Raising a lower bound a few operators at a time: two empty orbitals and three lone pairs of maleimide with its C5–O6 bond stretched to 2.70 Å, in a state of higher spin

Maleimide (C₄H₃NO₂, SMILES O=C1C=CC(=O)N1, with its heavy atoms numbered from the left), with its C5–O6 bond stretched from 1.20 to 2.70 Å. It lies in the xy plane. We keep 6 electrons in 5 localized RHF/6-31G orbitals, and freeze the other 44. Filled in the mean field: 1 = sp(C5), 2 = p(O6), 3 = pz(O6). Empty: 4 = p′(O6), 5 = pz(C5).

Let a_p and b_p remove an up and a down electron from orbital p, and E_pq = a_p†a_q + b_p†b_q. Then H = Σ h_pq E_pq + ½ Σ (pq|rs) (E_pq E_rs − δ_qr E_ps) is defined by these rounded integrals, with h_pq = h_qp and (pq|rs) = (qp|rs) = (rs|pq). Any others are set to zero. That can drop small repulsion integrals, apart from their mean field, which we add to h. With that and the rounding, this H is only a model of the active space. Energies are in millihartree.
h11 = −2079, h22 = −3201, h33 = −3201, h44 = −3179, h55 = −1502, h14 = 233, h35 = 35
(11|11) = 634, (11|22) = 245, (11|33) = 245, (11|44) = 280, (11|55) = 506, (22|22) = 797, (22|33) = 717, (22|44) = 705, (22|55) = 182, (33|33) = 797, (33|44) = 705, (33|55) = 182, (44|44) = 771, (44|55) = 206, (55|55) = 555
(14|14) = 34, (15|15) = 65, (23|23) = 40, (24|24) = 39, (34|34) = 39, (45|45) = 3
(11|14) = 78, (11|35) = 4, (22|14) = −81, (22|35) = −13, (33|14) = −81, (33|35) = −15, (44|14) = −85, (44|35) = −12, (55|14) = 69, (55|35) = 5
(12|24) = −7, (13|15) = 2, (13|34) = −7, (14|35) = 3, (15|45) = 13

Here we take a higher spin than the mean field has, and keep the same orbitals and geometry.

E₀ is the lowest energy of this finite-basis H for N↑ = 4 up and N↓ = 2 down electrons. Write u_p = a_p†a_p and d_p = b_p†b_p for the occupations. ⟨H⟩ is linear in the moments, the expectation values of normal-ordered products, which make up the reduced density matrices (RDMs). As H is real, we can take the state to be real, so that a product and its adjoint have the same moment. Minimizing ⟨H⟩ over all values of the moments that meet a chosen set of necessary conditions is a semidefinite program, and gives a lower bound (the variational 2-RDM method, or bootstrap).

The N-representability conditions that we impose are:
- Sum rules: ⟨(N↑ − 4)X⟩ = ⟨(N↓ − 2)X⟩ = 0, where X is 1, a_p†a_q or b_p†b_q.
- Box bounds: a product of occupations has a moment between 0 and 1, and any other moment is within ±0.5.
- ⟨A†A⟩ ≥ 0 for each single operator A that is a product of one or two creators or annihilators.
- The square O†O has ⟨O†O⟩ ≥ 0 for every real combination O of the operators in a chosen basis, so that their moment matrix ⟨A†B⟩ is positive semidefinite. It has a block for each way of changing N↑ and N↓: a†a (with b†b and 1), a†b, b†a, aa, ba, bb, a†a†, a†b†, b†b†, a, b, a† and b†. Complete blocks give the P (pair), Q (hole pair) and G (particle–hole) conditions.

This H is small enough to diagonalize, so we do that first. To make a trial state, we take the main kets of the exact lowest state, and optimize and round their amplitudes. This trial state, which we don't normalize, gives an upper bound. In its kets, pq creates the singlet pair a_p†b_q† + a_q†b_p†, pp creates a_p†b_p†, and a lone p creates a_p†.
ψ = 100|11 33 2 4⟩ − 12|33 55 2 4⟩ + 3|33 44 1 2⟩ − 3|33 55 1 2⟩ − |35 44 1 2⟩
Its energy is U ≈ −10090.414, and its correlation energy, counted from its first ket, is 8.4. The orbitals hold 1.97, 1.00, 2.00, 1.00 and 0.03 electrons. By the gap we mean U minus the lower bound, and by a gain or loss a rise or fall of the lower bound. We also solve with complete blocks beforehand, and use that bound and E₀ to judge our progress and decide when to stop.

We start with an empty basis. The bound is then −11771.

At each step we look for single operators or small groups that would rule out the current minimizer, and shortlist them, mainly by cheap estimates that use ψ. We try each candidate by solving again, and keep the one that raises the bound most per operator. Those that we show or work through are picked afterwards: the winner, and a sample that favours large gains and violations. Choices are made before rounding, and ties or very near ties are broken arbitrarily. Gains, losses and computed bounds follow from the rounded gaps, so a very small gain or loss shows as zero. Moments, matrix entries, weights and other diagnostics are each rounded from unrounded values, so they can disagree in the last digits, or show as zero when small. Numbers are computed in floating point unless they are called proved. Proved bounds are rounded outwards, and the windows between them come from the printed numbers, as do percentages. By the minimizer we mean the optimal moments, taken near their analytic centre if they aren't unique.

The dual solution is a certificate: it writes ⟨H⟩ as the bound plus nonnegative terms, such as weighted squares. A term's slack is its value in ψ, so the slacks add up to the gap and show where the bound, or ψ, falls short. In a tight certificate, an operator's square can therefore have a large weight only if the operator nearly annihilates ψ. A certificate's split into squares isn't unique, so squares that we quote in different places can come from different splits.

Step 1. The gap is 1681. We try 12 candidates, and show 8.
Terms with most slack, taking at most one from each block: 318(0.5 + ⟨d1a1†a4⟩) has 159; 300(0.5 + ⟨d5a1†a4⟩) has 149; 260(0.5 + ⟨d5b1†b4⟩) has 130.
(a) The minimizer has ⟨d1a1†a4⟩ = −0.5 (0.00 in ψ; coefficient 156 in ⟨H⟩, counting every term with this moment), ⟨d1⟩ = 0.5 (0.98 in ψ), ⟨u1d1⟩ = 0.5 and ⟨u4d1⟩ = 0.5. For O = a1†b1 − a4†b1,
⟨O†O⟩ = [⟨d1⟩ − ⟨u1d1⟩] + [⟨d1⟩ − ⟨u4d1⟩] + 2⟨d1a1†a4⟩ = 0.00 + 0.00 − 1.00 = −1.00, against 0 in ψ.
Adding a1†b1 and a4†b1 would constrain ⟨d1a1†a4⟩, whose box-bound term has slack 159. They gain 159.
(b) The minimizer has ⟨d5a1†a4⟩ = −0.5 (0.00 in ψ; coefficient 138 in ⟨H⟩), ⟨u1⟩ = 1, ⟨d5⟩ = 0.5 and ⟨u1u4⟩ = 1. For O = a4†a1 + 0.6 d5,
⟨O†O⟩ = [⟨u1⟩ − ⟨u1u4⟩] + 0.36⟨d5⟩ + 1.2⟨d5a1†a4⟩ = 0.00 + 0.18 − 0.60 = −0.42, against 0.002 in ψ.
Adding a4†a1 and d5 would constrain ⟨d5a1†a4⟩, whose box-bound term has slack 149. They gain 24.
(c) The minimizer has ⟨u1b1†b4⟩ = −0.5 (0.03 in ψ; coefficient 156 in ⟨H⟩) and ⟨d1a1†a4⟩ = −0.5 (0.00 in ψ; coefficient 156 in ⟨H⟩). For A = a1†b1†, B = a1†b4† and C = a4†b1†,
⟨A†A⟩ = 1 − ⟨u1⟩ − ⟨d1⟩ + ⟨u1d1⟩ = 0
⟨A†B⟩ = −⟨b1†b4⟩ + ⟨u1b1†b4⟩ = −0.62, ⟨B†B⟩ = 1 − ⟨u1⟩ − ⟨d4⟩ + ⟨u1d4⟩ = 0
⟨A†C⟩ = −⟨a1†a4⟩ + ⟨d1a1†a4⟩ = −0.67, ⟨B†C⟩ = ⟨a1†b4†b1a4⟩ = −0.5, ⟨C†C⟩ = 1 − ⟨u4⟩ − ⟨d1⟩ + ⟨u4d1⟩ = 0
So O = A + 0.9B + 0.9C has ⟨O†O⟩ = −3.1, against 0.03 in ψ.
Adding a1†b1†, a1†b4† and a4†b1† would constrain ⟨d1a1†a4⟩, ⟨u1b1†b4⟩ and ⟨a1†b4†b1a4⟩, whose box-bound terms have slack 159 + 125 + 34 = 318. They gain 422.
Gains from other candidates: a1†b5 and a4†b5 → 150; b5b1 and b5b4 → 130; a1†a3†, a1†a5† and a4†a5† → 189; a1†b3†, a1†b5† and a4†b5† → 196; a1†b5† and a4†b5† → 179.
We keep a1†b1†, a1†b4† and a4†b1†. Since a1†b1† puts an electron into the nearly full sp(C5), it nearly annihilates ψ, and its square averages to only 0.014 there. The new certificate has a1†b1† in the square of a1†b1† + 0.38 a1†b4† + 0.36 a4†b1†, with weight 416.

Step 2. The gap is 1259. We try 12 candidates, and show 8.
Terms with most slack: 300(0.5 + ⟨d5a1†a4⟩) has 149; 296(0.5 + ⟨u5b1†b4⟩) has 148.
(a) The minimizer has ⟨d5b1†b4⟩ = −0.5 (0.00 in ψ; coefficient 112 in ⟨H⟩), ⟨d1d5⟩ = 0 and ⟨d4d5⟩ = 0. For O = b5b1 + b5b4,
⟨O†O⟩ = ⟨d1d5⟩ + ⟨d4d5⟩ + 2⟨d5b1†b4⟩ = 0.00 + 0.00 − 1.00 = −1.00, against less than 0.01 in ψ.
Adding b5b1 and b5b4 would constrain ⟨d5b1†b4⟩, whose box-bound term has slack 130. They gain 125.
(b) The minimizer has ⟨a1†b4†b5a5⟩ = −0.5 (0.00 in ψ; coefficient 26 in ⟨H⟩) and ⟨a1†b1†b5a5⟩ = −0.5 (−0.12 in ψ; coefficient 130 in ⟨H⟩). For A = a5†b5†, B = a1†b1† and C = a1†b4†,
⟨A†A⟩ = 1 − ⟨u5⟩ − ⟨d5⟩ + ⟨u5d5⟩ = 0
⟨A†B⟩ = ⟨a1†b1†b5a5⟩ = −0.5, ⟨B†B⟩ = 1 − ⟨u1⟩ − ⟨d1⟩ + ⟨u1d1⟩ = 0.13
⟨A†C⟩ = ⟨a1†b4†b5a5⟩ = −0.5, ⟨B†C⟩ = −⟨b1†b4⟩ + ⟨u1b1†b4⟩ = −0.13, ⟨C†C⟩ = 1 − ⟨u1⟩ − ⟨d4⟩ + ⟨u1d4⟩ = 0.13
So O = A + 0.7B + 0.7C has ⟨O†O⟩ = −1.4, against 0.83 in ψ.
Adding a5†b5† would constrain ⟨a1†b1†b5a5⟩, ⟨a1†b4†b5a5⟩ and ⟨a4†b1†b5a5⟩, whose box-bound terms have slack 50 + 13 + 12 = 75. It gains 85.
Gains from other candidates: a1†a5 and a4†a5 → 69; a1†b5 and a4†b5 → 150; b1a5 and b4a5 → 97; a3†b3† → 13; a3†b5† → 2; a4†b4† → 31.
We keep a5†b5†, which puts a pair into pz(C5). The new certificate has a5†b5† in the square of a1†b1† + 0.45 a5†b5† + 0.2 a1†b4† + 0.2 a4†b1†, with weight 146, and its cross terms with a5†b5† supply all of the coefficient 130 of ⟨a1†b1†b5a5⟩ in ⟨H⟩.

Step 3. The gap is 1174. We try 12 candidates, and show 10.
(a) The minimizer has ⟨u5b1†b4⟩ = −0.5 (0.00 in ψ; coefficient 138 in ⟨H⟩), ⟨u5d1⟩ = 0 and ⟨u5d4⟩ = 0.24. For O = b1a5 + 0.8 b4a5,
⟨O†O⟩ = ⟨u5d1⟩ + 0.64⟨u5d4⟩ + 1.6⟨u5b1†b4⟩ = 0.00 + 0.15 − 0.80 = −0.65, against less than 0.001 in ψ.
Adding b1a5 and b4a5 would constrain ⟨u5b1†b4⟩, whose box-bound term has slack 148. They gain 103.
(b) The minimizer has ⟨d4a1†a4⟩ = 0.5 (0.00 in ψ; coefficient −170 in ⟨H⟩) and ⟨a2†b2†b4a4⟩ = −0.5 (0.00 in ψ; coefficient 78 in ⟨H⟩). For A = a4†b4†, B = a1†b4†, C = a2†b2† and D = a3†b3†,
⟨A†A⟩ = 1 − ⟨u4⟩ − ⟨d4⟩ + ⟨u4d4⟩ = 0
⟨A†B⟩ = −⟨a1†a4⟩ + ⟨d4a1†a4⟩ = 0.81, ⟨B†B⟩ = 1 − ⟨u1⟩ − ⟨d4⟩ + ⟨u1d4⟩ = 0.15
⟨A†C⟩ = ⟨a2†b2†b4a4⟩ = −0.5, ⟨B†C⟩ = ⟨a1†b4†b2a2⟩ = 0.5, ⟨C†C⟩ = 1 − ⟨u2⟩ − ⟨d2⟩ + ⟨u2d2⟩ = 0
⟨A†D⟩ = ⟨a3†b3†b4a4⟩ = −0.5, ⟨B†D⟩ = ⟨a1†b4†b3a3⟩ = 0.5, ⟨C†D⟩ = ⟨a2†b2†b3a3⟩ = −0.5, ⟨D†D⟩ = 1 − ⟨u3⟩ − ⟨d3⟩ + ⟨u3d3⟩ = 0
So O = A − 0.9B + 0.9C + 0.9D has ⟨O†O⟩ = −5.6, against 0.01 in ψ.
Adding a2†b2†, a3†b3† and a4†b4† would constrain ⟨a2†b2†b3a3⟩, ⟨a2†b2†b4a4⟩, ⟨a3†b3†b4a4⟩, ⟨a1†b1†b4a4⟩ and 7 more, whose box-bound terms have slack 40 + 39 + 39 + 34 + 41 = 193. They gain 179, and separately they gain 14, 14 and 35.
(c) The minimizer has ⟨d5a1†a4⟩ = −0.5 (0.00 in ψ; coefficient 138 in ⟨H⟩), ⟨u1d5⟩ = 0.39 (0.00 in ψ), ⟨u4d5⟩ = 0.39 (0.01 in ψ) and ⟨d5⟩ = 0.39. For O = a1†b5 − a4†b5,
⟨O†O⟩ = [⟨d5⟩ − ⟨u1d5⟩] + [⟨d5⟩ − ⟨u4d5⟩] + 2⟨d5a1†a4⟩ = 0.00 + 0.00 − 1.00 = −1.00, against 0.01 in ψ.
Adding a1†b5 and a4†b5 would constrain ⟨d5a1†a4⟩, whose box-bound term has slack 149. They gain 150.
Gains from other candidates: a1†a5 and a4†a5 → 72; b5b1 and b5b4 → 127; a2†b2† → 14; a3†b3† → 14; a3†b5† → 23; a4†b4† → 35; a5†b3† → 6.
We keep a1†b5 and a4†b5.

Step 4. The gap is 1024. We try 15 candidates, and show 10.
(a) The minimizer has ⟨d5b1†b4⟩ = −0.5 (0.00 in ψ; coefficient 112 in ⟨H⟩), ⟨d1d5⟩ = 0 and ⟨d4d5⟩ = 0. For O = b5b1 + b5b4,
⟨O†O⟩ = ⟨d1d5⟩ + ⟨d4d5⟩ + 2⟨d5b1†b4⟩ = 0.00 + 0.00 − 1.00 = −1.00, against less than 0.01 in ψ.
Adding b5b1 and b5b4 would constrain ⟨d5b1†b4⟩, whose box-bound term has slack 130. They gain 127.
(b) The minimizer has ⟨d4a1†a4⟩ = 0.5 (0.00 in ψ; coefficient −170 in ⟨H⟩), ⟨a1†a4⟩ = −0.31 (0.00 in ψ; coefficient 466 in ⟨H⟩), ⟨d4⟩ = 0.24 (0.00 in ψ), ⟨u1⟩ = 0.85, ⟨u4⟩ = 0.76, ⟨u1d4⟩ = 0.24 and ⟨u4d4⟩ = 0. For O = a4†b4† − 0.9 a1†b4†,
⟨O†O⟩ = [1 − ⟨u4⟩ − ⟨d4⟩ + ⟨u4d4⟩] + 0.81[1 − ⟨u1⟩ − ⟨d4⟩ + ⟨u1d4⟩] − 1.8[⟨d4a1†a4⟩ − ⟨a1†a4⟩] = 0.00 + 0.12 − 1.46 = −1.34, against 0.01 in ψ.
Adding a4†b4† would constrain ⟨a1†b1†b4a4⟩, ⟨u4b1†b4⟩, ⟨d4a1†a4⟩ and ⟨a4†b4†b5a5⟩, whose box-bound terms have slack 34 + 6 + 4 + 3 = 47. It gains 35.
(c) The minimizer has ⟨a4†b4†b5a5⟩ = −0.5 (0.00 in ψ; coefficient 6 in ⟨H⟩), ⟨u4d5⟩ = 0.39 (0.01 in ψ), ⟨d5⟩ = 0.39 and ⟨u5d4⟩ = 0.24. For O = a4†b5 − a5†b4,
⟨O†O⟩ = [⟨d5⟩ − ⟨u4d5⟩] + [⟨d4⟩ − ⟨u5d4⟩] + 2⟨a4†b4†b5a5⟩ = 0.00 + 0.00 − 1.00 = −1.00, against less than 0.01 in ψ.
Adding a5†b4 would constrain ⟨a4†b4†b5a5⟩, whose box-bound term has slack 3. It gains 9. The new minimizer satisfies this square mainly by moving ⟨a4†b4†b5a5⟩ from −0.5 to 0.
Gains from other candidates: a1†a5 and a4†a5 → 71; a1†b3 → 19; b1a5 and b4a5 → 103; a2†b2† → 14; a2†b2†, a3†b3† and a4†b4† → 179; a3†b3† → 14; a3†b5† → 23.
We keep b5b1 and b5b4. Since b5b4 takes an electron from the nearly empty pz(C5), it nearly annihilates ψ, and its square averages to only 0.0001 there. The new certificate has b5b4 in the square of b5b1 + 0.24 b5b4, with weight 539.

Step 5. The gap is 897. We try 17 candidates, and show 9.
Slack in each block or other part of the certificate, leaving out any that rounds to zero: box bounds 872, single operators 1, a†b† 24.
Terms with most slack: 296(0.5 + ⟨u5b1†b4⟩) has 148; 260(0.5 + ⟨u5a1†a4⟩) has 129; 130(0.5 + ⟨a1†b5†b1a5⟩) has 65.
(a) The minimizer has ⟨u5a1†a4⟩ = −0.5 (0.00 in ψ; coefficient 112 in ⟨H⟩), ⟨u1u5⟩ = 0.27 and ⟨u4u5⟩ = 0.14. For O = a5a4 + 0.9 a5a1,
⟨O†O⟩ = ⟨u4u5⟩ + 0.81⟨u1u5⟩ + 1.8⟨u5a1†a4⟩ = 0.14 + 0.22 − 0.90 = −0.54, against 0.009 in ψ.
Adding a5a1 and a5a4 would constrain ⟨u5a1†a4⟩, whose box-bound term has slack 129. They gain 18.
(b) The minimizer has ⟨u5⟩ = 0.41. For O = a1†a5 − 0.9 a4†a5,
⟨O†O⟩ = [⟨u5⟩ − ⟨u1u5⟩] + 0.81[⟨u5⟩ − ⟨u4u5⟩] + 1.8⟨u5a1†a4⟩ = 0.14 + 0.22 − 0.90 = −0.54, against 0.009 in ψ.
Adding a1†a5 and a4†a5 would constrain ⟨u5a1†a4⟩, whose box-bound term has slack 129. They gain 71.
(c) The minimizer has ⟨d4a1†a4⟩ = 0.5 (0.00 in ψ; coefficient −170 in ⟨H⟩), ⟨a1†a4⟩ = −0.30 (0.00 in ψ; coefficient 466 in ⟨H⟩), ⟨d4⟩ = 0.27 (0.00 in ψ), ⟨u1⟩ = 0.86, ⟨u4⟩ = 0.73, ⟨u1d4⟩ = 0.27 and ⟨u4d4⟩ = 0. For O = a4†b4† − 0.9 a1†b4†,
⟨O†O⟩ = [1 − ⟨u4⟩ − ⟨d4⟩ + ⟨u4d4⟩] + 0.81[1 − ⟨u1⟩ − ⟨d4⟩ + ⟨u1d4⟩] − 1.8[⟨d4a1†a4⟩ − ⟨a1†a4⟩] = 0.00 + 0.11 − 1.44 = −1.33, against 0.01 in ψ.
Adding a4†b4† would constrain ⟨a1†b1†b4a4⟩, ⟨u4b1†b4⟩, ⟨d4a1†a4⟩ and ⟨a4†b4†b5a5⟩, whose box-bound terms have slack 34 + 6 + 4 + 3 = 47. It gains 37.
Gains from other candidates: a3†b1 → 2; a5†b4 → 7; b1a5 and b4a5 → 103; b3b1 → 16; a2†b2†, a3†b3† and a4†b4† → 182; a3†b5† → 23.
We keep a2†b2†, a3†b3† and a4†b4†.

Step 6. The gap is 715. We try 14 candidates, and show 10.
(a) The minimizer has ⟨u5a1†a4⟩ = −0.5 (0.00 in ψ; coefficient 112 in ⟨H⟩), ⟨u1u5⟩ = 0.25 and ⟨u4u5⟩ = 0.19. For O = a5a4 + 0.9 a5a1,
⟨O†O⟩ = ⟨u4u5⟩ + 0.81⟨u1u5⟩ + 1.8⟨u5a1†a4⟩ = 0.19 + 0.20 − 0.90 = −0.51, against 0.009 in ψ.
Adding a5a1 and a5a4 would constrain ⟨u5a1†a4⟩, whose box-bound term has slack 129. They gain 30.
(b) The minimizer has ⟨u5b1†b4⟩ = −0.5 (0.00 in ψ; coefficient 138 in ⟨H⟩), ⟨u5d1⟩ = 0 and ⟨u5d4⟩ = 0.01. For O = b1a5 + b4a5,
⟨O†O⟩ = ⟨u5d1⟩ + ⟨u5d4⟩ + 2⟨u5b1†b4⟩ = 0.00 + 0.01 − 1.00 = −0.99, against less than 0.01 in ψ.
Adding b1a5 and b4a5 would constrain ⟨u5b1†b4⟩, whose box-bound term has slack 150. They gain 113.
(c) The minimizer has ⟨u4d5⟩ = 0.432 (0.01 in ψ), ⟨a4†b1†b5a5⟩ = 0.18 (−0.03 in ψ; coefficient 26 in ⟨H⟩), ⟨d1⟩ = 0.57 and ⟨d5⟩ = 0.432. For O = a4†b5 + 0.3 a5†b1,
⟨O†O⟩ = [⟨d5⟩ − ⟨u4d5⟩] + 0.09[⟨d1⟩ − ⟨u5d1⟩] − 0.6⟨a4†b1†b5a5⟩ = 0.000 + 0.051 − 0.108 = −0.057, against 0.11 in ψ.
Adding a5†b1 gains 5.
Gains from other candidates: a1†a5 and a4†a5 → 66; a1†b3 → 19; a3†b1 → 2; b5a1, b1a5 and b4a5 → 158; b4b3 → 7; a3†b5† → 33; a5†b3† → 16.
We keep b1a5 and b4a5. The new certificate has b4a5 in the square of b1a5 + 0.75 b4a5, with weight 193.

Step 7. The gap is 602. We try 22 candidates, and show 8.
(a) The minimizer has ⟨u1b3†b5⟩ = −0.5 (0.00 in ψ; coefficient 8 in ⟨H⟩), ⟨d3⟩ = 0.17 (1.00 in ψ), ⟨u1d5⟩ = 0.32 (0.00 in ψ), ⟨d5⟩ = 0.32, ⟨u1d3⟩ = 0.14 and ⟨b3†b5⟩ = 0.12. For O = a1†b3 − a1†b5,
⟨O†O⟩ = [⟨d3⟩ − ⟨u1d3⟩] + [⟨d5⟩ − ⟨u1d5⟩] − 2[⟨b3†b5⟩ − ⟨u1b3†b5⟩] = 0.03 + 0.00 − 1.24 = −1.21, against 0.03 in ψ.
Adding a1†b3 would constrain ⟨u1b3†b5⟩ and ⟨a1†b5†b3a4⟩, whose box-bound terms have slack 10 + 3 = 13. It gains 18.
(b) The minimizer has ⟨a2†b3†b2a3⟩ = −0.5 (0.00 in ψ; coefficient 80 in ⟨H⟩), ⟨u2⟩ = 1.00, ⟨d2⟩ = 0.17, ⟨u2u3⟩ = 1.00 and ⟨d2d3⟩ = 0. For O = a3†a2 + 0.8 b3†b2,
⟨O†O⟩ = [⟨u2⟩ − ⟨u2u3⟩] + 0.64[⟨d2⟩ − ⟨d2d3⟩] + 1.6⟨a2†b3†b2a3⟩ = 0.00 + 0.11 − 0.80 = −0.69, against less than 0.001 in ψ.
Adding a3†a2 and b3†b2 would constrain ⟨a2†b3†b2a3⟩, whose box-bound term has slack 40. They gain 33.
(c) The minimizer has ⟨a1†b5†b1a5⟩ = −0.5 (0.00 in ψ; coefficient 130 in ⟨H⟩), ⟨a1†b5†b4a5⟩ = −0.5 (0.00 in ψ; coefficient 26 in ⟨H⟩), ⟨u5b1†b4⟩ = −0.48 (0.00 in ψ; coefficient 138 in ⟨H⟩), ⟨u5d1⟩ = 0.36 and ⟨u5d4⟩ = 0.64. For O = b5a1 + b1a5 + 0.8 b4a5,
⟨O†O⟩ = ⟨u1d5⟩ + ⟨u5d1⟩ + 0.64⟨u5d4⟩ + 2⟨a1†b5†b1a5⟩ + 1.6⟨a1†b5†b4a5⟩ + 1.6⟨u5b1†b4⟩ = 0.32 + 0.36 + 0.41 − 1.00 − 0.80 − 0.77 = −1.48, against less than 0.01 in ψ.
Adding b5a1 would constrain ⟨a1†b5†b1a5⟩ and ⟨a1†b5†b4a5⟩, whose box-bound terms have slack 65 + 13 = 78. It gains 45.
Gains from other candidates: a2†a4 and b2†b4 → 23; b1†a5 and b4†a5 → 3; b4b3 → 6; a1†a3† and a1†a5† → 17; a3†b5† → 34.
We keep b5a1, which takes a pair from sp(C5) and pz(C5).

Step 8. The gap is 557. We try 22 candidates, and show 9.
(a) The minimizer has ⟨u1b3†b5⟩ = −0.5 (0.00 in ψ; coefficient 8 in ⟨H⟩), ⟨d3⟩ = 0.17 (1.00 in ψ), ⟨u1d5⟩ = 0.31 (0.00 in ψ), ⟨d5⟩ = 0.31, ⟨u1d3⟩ = 0.13 and ⟨b3†b5⟩ = 0.12. For O = a1†b3 − a1†b5,
⟨O†O⟩ = [⟨d3⟩ − ⟨u1d3⟩] + [⟨d5⟩ − ⟨u1d5⟩] − 2[⟨b3†b5⟩ − ⟨u1b3†b5⟩] = 0.04 + 0.00 − 1.24 = −1.20, against 0.03 in ψ.
Adding a1†b3 would constrain ⟨u1b3†b5⟩ and ⟨a1†b5†b3a4⟩, whose box-bound terms have slack 10 + 3 = 13. It gains 18.
(b) The minimizer has ⟨d5a3†a5⟩ = −0.5 (0.00 in ψ; coefficient 10 in ⟨H⟩), ⟨u5⟩ = 0.69 (0.02 in ψ), ⟨u3⟩ = 1, ⟨u3d5⟩ = 0.31, ⟨u5d5⟩ = 0 and ⟨a3†a5⟩ = 0.17. For O = a3†b5† + a5†b5†,
⟨O†O⟩ = [1 − ⟨u3⟩ − ⟨d5⟩ + ⟨u3d5⟩] + [1 − ⟨u5⟩ − ⟨d5⟩ + ⟨u5d5⟩] + 2[⟨d5a3†a5⟩ − ⟨a3†a5⟩] = 0.00 + 0.00 − 1.34 = −1.34, against 1.0 in ψ.
Adding a3†b5† would constrain ⟨d5a3†a5⟩, ⟨u3b3†b5⟩ and ⟨a1†b1†b5a3⟩, whose box-bound terms have slack 17 + 9 + 2 = 28. It gains 33.
Gains from other candidates: a3†a2 and b3†b2 → 33; a3†b1 → 2; a4†b3 → 9; b1†a5 and b4†a5 → 8; b3a4 → 1; b4b3 → 6; a5†b3† → 25.
We keep a3†b5†, which puts a pair into pz(O6) and pz(C5). The new certificate has a3†b5† in the square of a3†b5† + 0.29 a5†b5† − 0.21 a3†b3† + 0.03 a1†b1†, with weight 58, and its cross terms with a3†b5† supply −25 of the coefficient −30 of ⟨u3b3†b5⟩ in ⟨H⟩.

Step 9. The gap is 524. We try 21 candidates, and show 6.
Terms with most slack: 260(0.5 + ⟨u5a1†a4⟩) has 129; the square of a5†b5† + 0.19 a3†b5† − 0.08 a4†b1† − 0.08 a1†b4† + … with weight 89 has 89.
The off-diagonal moments that lower the minimizer's energy most, relative to ψ, are ⟨a1†a4⟩ = −0.39 (0.00 in ψ; coefficient 466 in ⟨H⟩), ⟨d1a1†a4⟩ = −0.5 (0.00 in ψ; coefficient 156 in ⟨H⟩), ⟨u2b1†b4⟩ = 0.5 (0.03 in ψ; coefficient −162 in ⟨H⟩) and ⟨u3b1†b4⟩ = 0.5 (0.03 in ψ; coefficient −162 in ⟨H⟩).
Gains from some candidates: a1†b3 → 13; a2†b2 and a3†b3 → 40; a4†b3 → 17; b1†a5 and b4†a5 → 9; b5a4 → 16; a5†b3† → 15.
A larger group can help where its members can't. So when progress is slow, we may also add many of a block's operators at once, and repeatedly drop those that the certificate needs least. Of the groups along the way that are small enough for one step (never over 14) and keep over 15% of the gain that the pruning starts with, we take the one that gains most per operator. Blocks that are hardly violated or lack fewer than four operators are left out. A dash means that the operators added gain too little to be worth pruning, or that pruning left no such group.
block | lowest eigenvalue if complete | missing operators | gain from all | group left by pruning | its gain | per operator
a†a | −3.3 | 51 | 516 | 1, u1, a1†a4, u5, d1, b1†b4, d5 | 239 | 34
a†b | −1.2 | 23 | 286 | a2†b2, a3†b3, a4†b4 | 106 | 35
b†a | −1.0 | 25 | 66 | b1†a3, b1†a4, b1†a5, b2†a2, b3†a3, b4†a1, b4†a4, b5†a5 | 42 | 5.3
aa | −0.64 | 10 | 40 | – | – | –
ba | −1.3 | 22 | 163 | b3a2, b4a2, b1a3, b2a3, b4a3, b2a4, b3a4, b5a4 | 108 | 14
bb | −0.67 | 8 | 27 | – | – | –
a†a† | −0.90 | 10 | 33 | – | – | –
a†b† | −1.7 | 17 | 281 | a1†b5†, a2†b1†, a2†b3†, a2†b4†, a3†b1†, a3†b2†, a3†b4†, a4†b2†, a4†b3†, a5†b1† | 192 | 19
b†b† | −0.84 | 10 | 25 | – | – | –
a† | −0.072 | 5 | 3 | – | – | –
We keep a2†b2, a3†b3 and a4†b4.

Step 10. The gap is 418. We try 25 candidates, and show 8.
(a) The minimizer has ⟨a2†b1†b2a4⟩ = 0.5 (0.00 in ψ; coefficient −14 in ⟨H⟩), ⟨d1⟩ = 0.70 (0.98 in ψ), ⟨d2⟩ = 0.16, ⟨u2d2⟩ = 0.10 and ⟨u4d1⟩ = 0.70. For O = a4†b1 + 0.9 a2†b2,
⟨O†O⟩ = [⟨d1⟩ − ⟨u4d1⟩] + 0.81[⟨d2⟩ − ⟨u2d2⟩] − 1.8⟨a2†b1†b2a4⟩ = 0.00 + 0.05 − 0.90 = −0.85, against 0 in ψ.
Adding a4†b1 would constrain ⟨a2†b1†b2a4⟩ and ⟨a3†b1†b3a4⟩, whose box-bound terms have slack 7 + 7 = 14. It gains 14.
(b) The minimizer has ⟨a1†b3†b4a3⟩ = 0.5 (0.00 in ψ; coefficient −14 in ⟨H⟩), ⟨d3⟩ = 0.16 (1.00 in ψ), ⟨d4a1†a4⟩ = −0.43 (0.00 in ψ; coefficient −170 in ⟨H⟩), ⟨d4⟩ = 0.66, ⟨u1d4⟩ = 0.28, ⟨u3d3⟩ = 0.10, ⟨u4d4⟩ = 0.51 and ⟨a3†b4†b3a4⟩ = −0.10. For O = a1†b4 + a3†b3 − 0.8 a4†b4,
⟨O†O⟩ = [⟨d4⟩ − ⟨u1d4⟩] + [⟨d3⟩ − ⟨u3d3⟩] + 0.64[⟨d4⟩ − ⟨u4d4⟩] − 2⟨a1†b3†b4a3⟩ + 1.6⟨d4a1†a4⟩ + 1.6⟨a3†b4†b3a4⟩ = 0.38 + 0.06 + 0.10 − 1.00 − 0.69 − 0.16 = −1.31, against less than 0.01 in ψ.
Adding a1†b4 would constrain ⟨a1†b2†b4a2⟩ and ⟨a1†b3†b4a3⟩, whose box-bound terms have slack 7 + 7 = 14. It gains 16.
(c) The minimizer has ⟨u5a1†a4⟩ = −0.5 (0.00 in ψ; coefficient 112 in ⟨H⟩), ⟨u4u5⟩ = 0.52 (0.01 in ψ), ⟨u5⟩ = 0.68 and ⟨u1u5⟩ = 0.28. For O = a4†a5 − 0.8 a1†a5,
⟨O†O⟩ = [⟨u5⟩ − ⟨u4u5⟩] + 0.64[⟨u5⟩ − ⟨u1u5⟩] + 1.6⟨u5a1†a4⟩ = 0.16 + 0.26 − 0.80 = −0.38, against 0.004 in ψ.
Adding a1†a5 and a4†a5 would constrain ⟨u5a1†a4⟩, whose box-bound term has slack 129. They gain 44.
Gains from other candidates: a4†b3 → 17; b1†a5 and b4†a5 → 10; b3a4 → 2; b5a4 → 16; b3b1 → 17.
We keep a1†a5 and a4†a5.

Step 11. The gap is 374. We try 30 candidates, and show 5.
Terms with most slack: the square of a5†b5† + 0.08 a3†b5† − 0.04 a4†b1† − 0.03 a1†b4† + … with weight 199 has 197.
Off the diagonal, the energy is lowered most by ⟨a1†a4⟩ = −0.31 (0.00 in ψ; coefficient 466 in ⟨H⟩), ⟨d1a1†a4⟩ = −0.5 (0.00 in ψ; coefficient 156 in ⟨H⟩) and ⟨u2b1†b4⟩ = 0.5 (0.03 in ψ; coefficient −162 in ⟨H⟩).
Gains from some candidates: a1†b1 → 0; a4†b1 → 15; b5a4 → 17; b3b1 → 17; a5†b3† → 15.
We again try pruning whole blocks.
block | lowest eigenvalue if complete | missing operators | gain from all | group left by pruning | its gain | per operator
a†a | −3.3 | 49 | 374 | 1, u1, a1†a4, u5, d1, b1†b4, d5 | 205 | 29
a†b | −1.2 | 20 | 218 | a2†b1, a2†b4, a3†b1, a3†b4, a4†b1 | 99 | 20
b†a | −0.88 | 25 | 65 | b1†a4, b2†a2, b3†a3, b4†a1, b5†a5 | 31 | 6.2
aa | −0.53 | 10 | 8 | – | – | –
ba | −1.3 | 22 | 90 | b1a3, b3a4, b5a4 | 44 | 15
bb | −0.67 | 8 | 26 | – | – | –
a†a† | −0.91 | 10 | 22 | – | – | –
a†b† | −1.7 | 17 | 193 | a1†b5†, a2†b1†, a2†b4†, a3†b1†, a3†b4†, a4†b2†, a4†b3†, a5†b1† | 105 | 13
b†b† | −0.76 | 10 | 23 | – | – | –
a† | −0.11 | 5 | 2 | – | – | –
We keep the constant, u1, a1†a4, u5, d1, b1†b4 and d5.

Step 12. The gap is 168.7. We try 30 candidates, and show 12.
Slack by part: box bounds 161, a†a 4, a†b† 4.
Terms with most slack: 32(0.5 + ⟨d1a3†a5⟩) has 16; 28(0.5 + ⟨d1b3†b5⟩) has 14; 26(0.5 + ⟨a4†b5†b1a5⟩) has 13.
(a) The minimizer has ⟨a1†a5†a4a3⟩ = 0.5 (0.00 in ψ; coefficient −6 in ⟨H⟩), ⟨u4⟩ = 0.98, ⟨u5⟩ = 0.10, ⟨u1u4⟩ = 0.96 and ⟨u3u5⟩ = 0.05. For O = a1†a4 + a3†a5,
⟨O†O⟩ = [⟨u4⟩ − ⟨u1u4⟩] + [⟨u5⟩ − ⟨u3u5⟩] − 2⟨a1†a5†a4a3⟩ = 0.02 + 0.05 − 1.00 = −0.93, against 0.014 in ψ.
Adding a3†a5 would constrain ⟨d1a3†a5⟩, ⟨u1a3†a5⟩, ⟨a1†a5†a4a3⟩ and ⟨a3†b4†b1a5⟩, whose box-bound terms have slack 16 + 11 + 3 + 3 = 33. It gains 43.8.
(b) The minimizer has ⟨a1†b5†b3a4⟩ = −0.5 (0.00 in ψ; coefficient 6 in ⟨H⟩), ⟨d5⟩ = 0.01 and ⟨d3d5⟩ = 0. For O = a1†a4 + b3†b5,
⟨O†O⟩ = [⟨u4⟩ − ⟨u1u4⟩] + [⟨d5⟩ − ⟨d3d5⟩] + 2⟨a1†b5†b3a4⟩ = 0.02 + 0.01 − 1.00 = −0.97, against 0.01 in ψ.
Adding b3†b5 would constrain ⟨d1b3†b5⟩, ⟨u5b3†b5⟩, ⟨u1b3†b5⟩, ⟨a1†b5†b3a4⟩ and ⟨b1†b5†b4b3⟩, whose box-bound terms have slack 14 + 8 + 7 + 3 + 3 = 35. It gains 52.8.
(c) The minimizer has ⟨a1†b1†b3a5⟩ = −0.5 (0.00 in ψ; coefficient 4 in ⟨H⟩), ⟨u1⟩ = 0.98, ⟨d1⟩ = 0.91, ⟨d3⟩ = 0.50, ⟨u1d1⟩ = 0.90 and ⟨u5d3⟩ = 0.08. For O = a1†b1† + 0.6 a5†b3†,
⟨O†O⟩ = [1 − ⟨u1⟩ − ⟨d1⟩ + ⟨u1d1⟩] + 0.36[1 − ⟨u5⟩ − ⟨d3⟩ + ⟨u5d3⟩] + 1.2⟨a1†b1†b3a5⟩ = 0.01 + 0.17 − 0.60 = −0.42, against 0.014 in ψ.
Adding a5†b3† would constrain ⟨u5b3†b5⟩, ⟨d3a3†a5⟩ and ⟨a1†b1†b3a5⟩, whose box-bound terms have slack 8 + 3 + 2 = 13. It gains 4.0. The new minimizer satisfies this square mainly by moving ⟨a1†b1†b3a5⟩ from −0.5 to 0.04.
Gains from other candidates: a3†a5, u4 and b3†b5 → 99.2; b1†b5 → 12.9; b5†b3 → 49.8; a1†b4 → 15.5; a4†b1 → 14.0; a4†b3 → 16.9; b3a1 → 8.2; b1a3 → 17.3; b5a4 → 16.0.
We keep b3†b5, which moves an electron from pz(C5) to pz(O6). The new certificate has b3†b5 in the square of u5 + 0.94 u1 + 0.72 b3†b5 + 0.17 a1†a4 − 1.78 + …, with weight 25, and its cross terms with b3†b5 supply all of the coefficient 6 of ⟨a1†b5†b3a4⟩ in ⟨H⟩.

In tables, O combines the new operators, and perhaps some already in the basis, so that its square has a negative average at the minimizer.

Steps 13 to 25, showing only what we keep:
step | gap | add | O | ⟨O†O⟩ | in ψ | gain
13 | 115.9 | a3†a5 | a1†a4 + a3†a5 | −0.94 | 0.014 | 43.8
14 | 72.1 | b5a4 | b5a4 + b1a5 | −1.0 | 0.01 | 16.1
15 | 56.0 | a1†b4 | a1†b4 + a2†b2 | −1.0 | 0 | 15.0
16 | 41.0 | a4†b1 | a2†b2 + a4†b1 | −1.0 | 0 | 13.9
17 | 27.07 | b4†b1 | a3†a5 + 0.4 b4†b1 | −0.24 | 0.15 | 7.33
18 | 19.74 | a4†a1 | a3†a5 + a4†a1 | −1.0 | <0.01 | 6.10
19 | 13.64 | a5†b3† | a3†b3† − 0.6 a5†b3† | −0.47 | <0.001 | 4.00
20 | 9.64 | d4 | a3†a5 + d4 | −1.0 | <0.01 | 2.12
21 | 7.52 | u4 | a3†a5 + 0.8 u4 − 0.5 | −0.70 | 0.090 | 1.96
22 | 5.56 | b1†b3 | a1†a5 + b1†b3 | −1.0 | 0.03 | 1.95
23 | 3.61 | b1a3 | b5a1 + 0.4 b1a3 | −0.24 | 0.16 | 1.94
24 | 1.668 | b5†b3 | b1†b4 + b5†b3 | −0.17 | 1.0 | 0.346
25 | 1.322 | a5†b1 | a4†b5 − 0.1 a5†b1 | −0.0055 | 0.0048 | 0.343

With 41 operators added, the bound is −10091.393 and the gap is 0.979. We stop here to keep the program small.

If a square averages to −v at the minimizer, forcing it up to zero should raise the bound by about kv²/2, where k is its stiffness. A new operator often gains more than that, since it allows other squares too. One extra solve gives the stiffness of every square: 1/k = gᵀ(∇²Φ)⁻¹g, where g is the gradient of that average with respect to the independent moments, and Φ = −μ Σ log det is the interior-point solver's barrier, summed over the blocks and scalar inequalities, at the central path's point with μ = gap/200. These estimates can be a poor guide, so we leave them out at steps where box bounds account for much of the gap.

To judge what completing one block would gain, we can add up kv²/2 over the negative eigenvectors that it would have at the last minimizer:
block | lowest eigenvalue | Σ kv²/2 | gain
a†a | −0.13 | 0.006 | 0.733
a†b | −0.12 | 0.92 | 0.377
b†a | −0.0025 | <0.001 | 0.011
aa | 0.0009 | 0 | 0.000
ba | −0.050 | 0.16 | 0.166
bb | −0.0068 | 0.002 | 0.037
a†a† | −0.00033 | <0.001 | 0.003
a†b† | −0.12 | 0.78 | 0.183
b†b† | −0.0055 | <0.001 | 0.002
Completing every block, which gives all of P, Q and G, would leave a gap of 0.018. Adding the T1 and T2 conditions as well, ⟨O†O + OO†⟩ ≥ 0 for every cubic O, would leave 0.010.

To see which of the first 18 choices still matter, we take each out of the final basis in turn:
operators | gain when added | loss if removed now
a1†b1†, a1†b4†, a4†b1† | 422 | 45.2
a5†b5† | 85 | 16.12
a1†b5, a4†b5 | 150 | 0.936
b5b1, b5b4 | 127 | 0.439
a2†b2†, a3†b3†, a4†b4† | 182 | 152.9
b1a5, b4a5 | 113 | 93.9
b5a1 | 45 | 79.9
a3†b5† | 33 | 3.92
a2†b2, a3†b3, a4†b4 | 106 | 145.9
a1†a5, a4†a5 | 44 | 1.978
1, u1, a1†a4, u5, d1, b1†b4, d5 | 205 | 270.9
b3†b5 | 52.8 | 5.42
a3†a5 | 43.8 | 33.6
b5a4 | 16.1 | 15.99
a1†b4 | 15.0 | 14.07
a4†b1 | 13.9 | 13.99
b4†b1 | 7.33 | 1.944
a4†a1 | 6.10 | 3.45

The sum-of-squares certificate for the conditions that we chose, rounded to rational numbers and verified in exact arithmetic, proves E₀ ≥ −10091.393. These are some of its main squares:
weight | operator | slack
507 | a1†b1† + 0.19 a1†b4† + 0.13 a5†b5† + 0.05 a4†b4† + … | 0.25
498 | a4†b5 − 0.12 a1†b5 + … | 0.01
361 | u5 + 0.98 d1 + 0.53 d5 − 1.46 + … | 0.06
114 | a4†b4† − 0.37 a1†b4† − 0.07 a4†b1† + … | 0.02
20 | u1 + 0.68 d5 + 0.46 b3†b5 − 0.73 + … | 0.06
5.0 | a1†b5 − 0.12 a5†b1 | <0.0001
To see why a1†b1† and a5†b5† go together, note that a1†b1†|33 55 2 4⟩ = a5†b5†|11 33 2 4⟩. These kets have amplitudes −12 and 100 in ψ, so they cancel in a1†b1† + 0.12 a5†b5†. Its square averages to 0.00001 in ψ, against 0.014 for a1†b1† alone.
Note that d1|11 33 2 4⟩ = |11 33 2 4⟩. So this ket of ψ is annihilated by d1 − 1. Its square averages to 0.016 in ψ, against 1.0 for d1 alone.
Note that u1|11 33 2 4⟩ = |11 33 2 4⟩. So this ket of ψ is annihilated by u1 − 1. Its square averages to 0.014 in ψ, against 1.0 for u1 alone.

With the trial state, we have proved −10091.393 ≤ E₀ ≤ −10090.413, a window of 0.980, or 12% of ψ's correlation energy. Our earlier diagonalization gave E₀ ≈ −10090.424, so the lower bound is off by 0.969 and the upper by 0.011.